Pairing of 59 active electrons in Hückel levels of a truncated icosahedron: quasi-spin bounds

Above a frozen core, the model keeps seven levels (g_u, g_g+h_g, h_u, t_1u, t_1g, h_g, t_2u) at ε = 0, 0.56, 0.94, 1.7, 1.94, 2.86, 3 (in model units), with room for 4, 9, 5, 3, 3, 5, 3 time-reversed pairs. Of the 59 electrons, one in t_1g stays unpaired (seniority 1), and its fixed energy 1.94 is left out. With p_j pairs in level j, and S₊ = Σ S_j₊ creating a pair in any state,
H = 1.12 p₂ + 1.88 p₃ + 3.4 p₄ + 3.88 p₅ + 5.72 p₆ + 6 p₇ − G S₊S₋, G = 0.5.
Bound the lowest energy E in this sector.

Bounds are rounded outwards (lower ones down, upper ones up), and the terms that go into them to the safe side. Gaps come from the printed numbers, unless stated otherwise.

Blocking leaves Ω = 4, 9, 5, 3, 2, 5, 3 places for 29 pairs. The levels are quasi-spins 2, 9/2, 5/2, 3/2, 1, 5/2, 3/2, with S_j₊S_j₋ = p_j(Ω_j − p_j + 1). The Fermi sea p = (4, 9, 5, 3, 2, 5, 1) gives E ≤ 72.04 − 0.5·(4·1 + 9·1 + 5·1 + 3·1 + 2·1 + 5·1 + 1·3) = 56.54. The total quasi-spin is ≤ 31/2, so its Casimir gives S₊S₋ ≤ 29·3 = 87 and E ≥ 72.04 − 0.5·87 = 28.54. The state φ that attains 87 fills each level to 29/31, and has energy (29/31)·84.04 − 43.5 ≤ 35.12.

Cauchy–Schwarz. Here the hole ordering S₊S₋ = S₋S₊ + 27 does better. With weights w = 0.108, 0.2588, 0.1503, 0.0993, 0.0683, 0.1954, 0.1199 of sum 1, S₋S₊ ≤ Σ S_j₋S_j₊/w_j, so H ≥ Σ f_j(p_j) − 13.5 with convex f_j:
f₁ = −(0.5/0.108)(p + 1)(4 − p), increments −9.26, 0, 9.26, 18.52
f₂ = 1.12 p − (0.5/0.2588)(p + 1)(9 − p), increments −12.40, −8.54, −4.68, −0.81, …, 18.51
f₃ = 1.88 p − (0.5/0.1503)(p + 1)(5 − p), increments −8.10, −1.45, 5.21, 11.86, 18.51
f₄ = 3.4 p − (0.5/0.0993)(p + 1)(3 − p), increments −1.64, 8.44, 18.51
f₅ = 3.88 p − (0.5/0.0683)(p + 1)(2 − p), increments 3.88, 18.52
f₆ = 5.72 p − (0.5/0.1954)(p + 1)(5 − p), increments −1.96, 3.16, 8.28, 13.40, 18.51
f₇ = 6 p − (0.5/0.1199)(p + 1)(3 − p), increments 1.83, 10.17, 18.51
The 29 smallest increments end at 18.51 (next: 18.52) and give p = (3, 9, 5, 3, 1, 5, 3), so E ≥ −18.519 + 10.08 + 9.4 + 10.2 − 10.762 + 28.6 + 18 − 13.5 ≥ 33.49.

Schur complement. The state φ draws 29 of 31 places without replacement, so its energy variance is (29·2/30)·[365.3424/31 − (84.04/31)²] ≤ 8.577. Orthogonal to φ the quasi-spin is ≤ 29/2, so S₊S₋ ≤ 28·2 and H ≥ 72.04 − 0.5·56 = 44.04. With φ's energy rounded down, the lower root of (35.118 − E)(44.04 − E) = 8.577 gives E ≥ 34.242.

Two-level pieces. Write H as a sum of six pieces, each with one step of the spectrum and a share of G, so that E is at least the sum of their minima. With q pairs above level k, a piece is tridiagonal in q, for two quasi-spins that Perron–Frobenius makes maximal.
k | piece | quasi-spins | q | lowest ≥
1 | 1.12 q − 0.045 S₊S₋ | 2, 27/2 | 25 to 27 | 24.252
2 | 0.76 q − 0.065 S₊S₋ | 13/2, 9 | 16 to 18 | 7.018
3 | 1.52 q − 0.145 S₊S₋ | 9, 13/2 | 11 to 13 | 5.621
4 | 0.48 q − 0.045 S₊S₋ | 21/2, 5 | 8 to 10 | 0.498
5 | 1.84 q − 0.18 S₊S₋ | 23/2, 4 | 6 to 8 | −2.148
6 | 0.28 q − 0.02 S₊S₋ | 14, 3/2 | 1 to 3 | −0.986
Piece 1 has diagonal (24.445, 26.51, 28.755) and off-diagonal −0.045·(√208, √162). Shifted by −24.252, its pivots are 0.193, 0.0756, 0.16 > 0.
Piece 2 has diagonal (8.195, 9.15, 10.365) and off-diagonal −0.065·(√442, √432). Shifted by −7.018, its pivots are 1.18, 0.545, 0.00035 > 0.
Piece 3 has diagonal (9.325, 9.83, 10.915) and off-diagonal −0.145·(√432, √442). Shifted by −5.621, its pivots are 3.70, 1.76, 0.0044 > 0.
Summing all six, E ≥ 34.255.

Barta. No off-diagonal element of H is positive, so E is at least the least local energy Hψ/ψ of any ψ > 0. With the amplitude Π x_j^p_j on each placement of the 29 pairs, Hψ/ψ = Σ 2ε_j p_j − G[29 + (Σ p_j/x_j)(Σ (Ω_j − p_j) x_j)]. For x = 1, 0.9395, 0.8984, 0.8163, 0.7904, 0.691, 0.6759, the five lowest of the 28 fillings p and the highest are
(4, 9, 5, 3, 2, 5, 1): 72.04 − 0.5·(29 + 34.0659·1.3518) ≥ 34.5148
(2, 9, 5, 3, 2, 5, 3): 84.04 − 0.5·(29 + 35.02492·2) ≥ 34.5150
(4, 7, 5, 3, 2, 5, 3): 81.8 − 0.5·(29 + 34.89613·1.879) ≥ 34.5150
(4, 9, 5, 3, 0, 5, 3): 76.28 − 0.5·(29 + 34.49455·1.5808) ≥ 34.5155
(4, 9, 5, 3, 2, 4, 2): 72.32 − 0.5·(29 + 34.09823·1.3669) ≥ 34.5155
(3, 9, 5, 3, 2, 5, 2): 78.04 − 0.5·(29 + 34.54541·1.6759) ≥ 34.5926
So E ≥ 34.5148.

The projected BCS state (S₁₊ + 0.94 S₂₊ + 0.9 S₃₊ + 0.82 S₄₊ + 0.79 S₅₊ + 0.69 S₆₊ + 0.68 S₇₊)²⁹|blocked⟩/29! has a squared norm of about 0.0321, the t²⁹ coefficient of (1 + t)⁴ (1 + 0.8836 t)⁹ (1 + 0.81 t)⁵ (1 + 0.6724 t)³ (1 + 0.6241 t)² (1 + 0.4761 t)⁵ (1 + 0.4624 t)³. It has ⟨p⟩ ≈ 3.82, 8.54, 4.72, 2.80, 1.86, 4.54, 2.72 and, from unrounded values, Σ 2ε_j⟨p_j⟩ ≤ 77.43768 and ⟨S₊S₋⟩ ≥ 85.79978, so E ≤ 77.43768 − 0.5·85.79978 ≤ 34.5378. Barta's least and greatest local energies Hψ/ψ for a converged ψ > 0 (28 components, 10 ms) give 34.5375 ≤ E ≤ 34.5376, with ⟨p⟩ ≈ 3.82, 8.54, 4.72, 2.80, 1.86, 4.54, 2.71. That upper bound is a gain of 22.0024 on the sea, of which this projected state misses 0.00091%.

The column G = 0.5 gives the gap from each lower bound above to 34.5376, as a share of that gain. The other two use their own gains, and retuned, unrounded bounds.
method | G = 0.125 | G = 0.5 | G = 2 | time
Casimir | 153% | 27% | 6.1% | <1 ms
Cauchy–Schwarz | 11% | 4.8% | 3.8% | 50 ms
Schur | 81% | 1.3% | 0.013% | <1 ms
two-level pieces | 19% | 1.3% | 0.070% | 0.2 s
Barta | 2.3% | 0.10% | 0.0047% | 20 ms